Shifting the density of four strictly correlated atoms on 7 sites of a simple cubic lattice

A finite lattice model has four atoms, at most one per site. The sites are A (0,0,0), B (1,0,0), C (4,0,0), D (4,1,0), E (3,0,1), F (4,0,1), G (4,1,1). The soft-core pair energy 100/(1 + r⁶/8) is rounded to w = 89, 50, 23, 6, 1, 1, 1, 0, 0, 0 at squared distances r² = 1, 2, 3, 5, 9, 10, 11, 16, 17, 18. For 0 ≤ x ≤ 0.5 the mean occupations are ρ = A 0.2 + x, B 0.2 + x, C 1 − x, D 0.8 − x, E 0.5 + x, F 0.8 − x, G 0.5. A plan is a mixture of configurations (lists of occupied sites) with these means, and V(x) is the least mean repulsion of any plan.

The pair energies are
   B C  D  E  F  G
A 89 0  0  1  0  0
B    1  1  6  1  1
C      89 50 89 50
D         23 50 89
E            89 50
F               89

Lower bounds. For a potential u on the sites, let c be the least of repulsion minus summed u over the 35 configurations. Averaging over a plan gives V(x) ≥ c + Σ u_i ρ_i(x), a line of slope u_A + u_B + u_E − u_C − u_D − u_F. Each u below is optimal at the stated x, and a configuration that attains c is in brackets.
1. At x = 0, u = (0, 3, 228, 228, 162, 267, 228) has c = 228 − 723 = −495 (ACDF) and Σuρ = 819.6 − 558x, so V ≥ 324.6 − 558x.
2. At x = 0.5, u = (16, 23, 27, 0, 45, 66, 27) has c = 147 − 111 = 36 (ABCE) and Σuρ = 123.6 − 9x, so V ≥ 159.6 − 9x.
3. Lines 1 and 2 cross at x ≈ 0.30, where u = (0, 7, 90, 51, 29, 90, 39) has c = 180 − 187 = −7 (ABCF) and Σuρ = 238.2 − 195x, so V ≥ 231.2 − 195x.
4. Lines 1 and 3 cross at x ≈ 0.26, where u = (0, 7, 227, 200, 166, 239, 200) has c = 151 − 593 = −442 (ACEG) and Σuρ = 762.6 − 493x, so V ≥ 320.6 − 493x.
5. Lines 2 and 3 cross at x ≈ 0.38, where u = (0, 7, 62, 23, 29, 62, 11) has c = 147 − 98 = 49 (ABCE) and Σuρ = 151.4 − 111x, so V ≥ 200.4 − 111x.
6. Lines 1 and 4 cross at x ≈ 0.06, where u = (0, 3, 227, 200, 162, 239, 200) has c = 228 − 666 = −438 (ACDF) and Σuρ = 759.8 − 501x, so V ≥ 321.8 − 501x.
7. Lines 1 and 6 cross at x ≈ 0.05, where u = (0, 3, 227, 227, 162, 266, 227) has c = 228 − 720 = −492 (ACDF) and Σuρ = 816.5 − 555x, so V ≥ 324.5 − 555x.

Upper bounds. At both ends, and wherever the highest line changes, a plan attains it:
x = 0: 0.3 CDEF + 0.2 ACDF + 0.2 BCFG + 0.2 CDEG + 0.1 CDFG costs 0.3·390 + 0.2·228 + 0.2·231 + 0.2·351 + 0.1·456 = 324.6.
Lines 1 and 7, x = 0.1/3 = 1/30: 4/15 CDEF + 7/30 ACDF + 7/30 BCFG + 7/30 CDEG + 1/30 DEFG costs (4/15)·390 + (7/30)·228 + (7/30)·231 + (7/30)·351 + (1/30)·390 = 306.
Lines 7 and 6, x = 2.7/54 = 0.05: 0.25 BCFG + 0.25 CDEF + 0.25 CDEG + 0.2 ACDF + 0.05 ADEF costs 0.25·231 + 0.25·390 + 0.25·351 + 0.2·228 + 0.05·163 = 296.75.
Lines 6 and 4, x = 1.2/8 = 0.15: 0.2 ACEG + 0.2 BCDF + 0.15 ADEF + 0.15 BCFG + 0.15 CDEF + 0.15 CDEG costs 0.2·151 + 0.2·231 + 0.15·163 + 0.15·231 + 0.15·390 + 0.15·351 = 246.65.
Lines 4 and 3, x = 89.4/298 = 0.3: 0.3 ADEF + 0.3 BCEG + 0.2 ACEG + 0.2 BCDF costs 0.3·163 + 0.3·158 + 0.2·151 + 0.2·231 = 172.7.
Lines 3 and 5, x = 30.8/84 = 11/30: 13/30 BCEG + 0.3 ADEF + 1/15 ABCF + 1/15 ABDF + 1/15 ACDE + 1/15 ACEG costs (13/30)·158 + 0.3·163 + (1/15)·180 + (1/15)·141 + (1/15)·163 + (1/15)·151 = 159.7.
Lines 5 and 2, x = 40.8/102 = 0.4: 0.4 BCEG + 0.3 ADEF + 0.1 ABCE + 0.1 ABDF + 0.1 ACEG costs 0.4·158 + 0.3·163 + 0.1·147 + 0.1·141 + 0.1·151 = 156.
x = 0.5: 0.3 ADEF + 0.3 BCEG + 0.2 ABCE + 0.2 ABEG costs 0.3·163 + 0.3·158 + 0.2·147 + 0.2·147 = 155.1.
Mixing neighbouring plans attains it in between, so V is exact throughout. Its greatest sag below its end-to-end chord is 50.2, and relative to that the largest gap was 31% with 2 lines, 25% with 3, 3.1% with 4, 1.4% with 5 and 0.094% with 6.

At a kink two potentials are optimal, so their difference stops a combination of counts n from fluctuating:
x | slope | in every optimal plan
1/30 | −558 → −555 | n(ABE) = 1
0.05 | −555 → −501 | n(DFG) = 2
0.15 | −501 → −493 | n(BE) = 1
0.3 | −493 → −195 | 149n(AB) + 12n(CE) − 12n(G) = 161, and also n(AB) = 1
11/30 | −195 → −111 | n(ABE) = 2
0.4 | −111 → −9 | 17n(C) + 13n(D) + 4n(F) = 17, and also n(CD) = 1
For any bias b between −493 and −195, V(x) − bx is least at x = 0.3.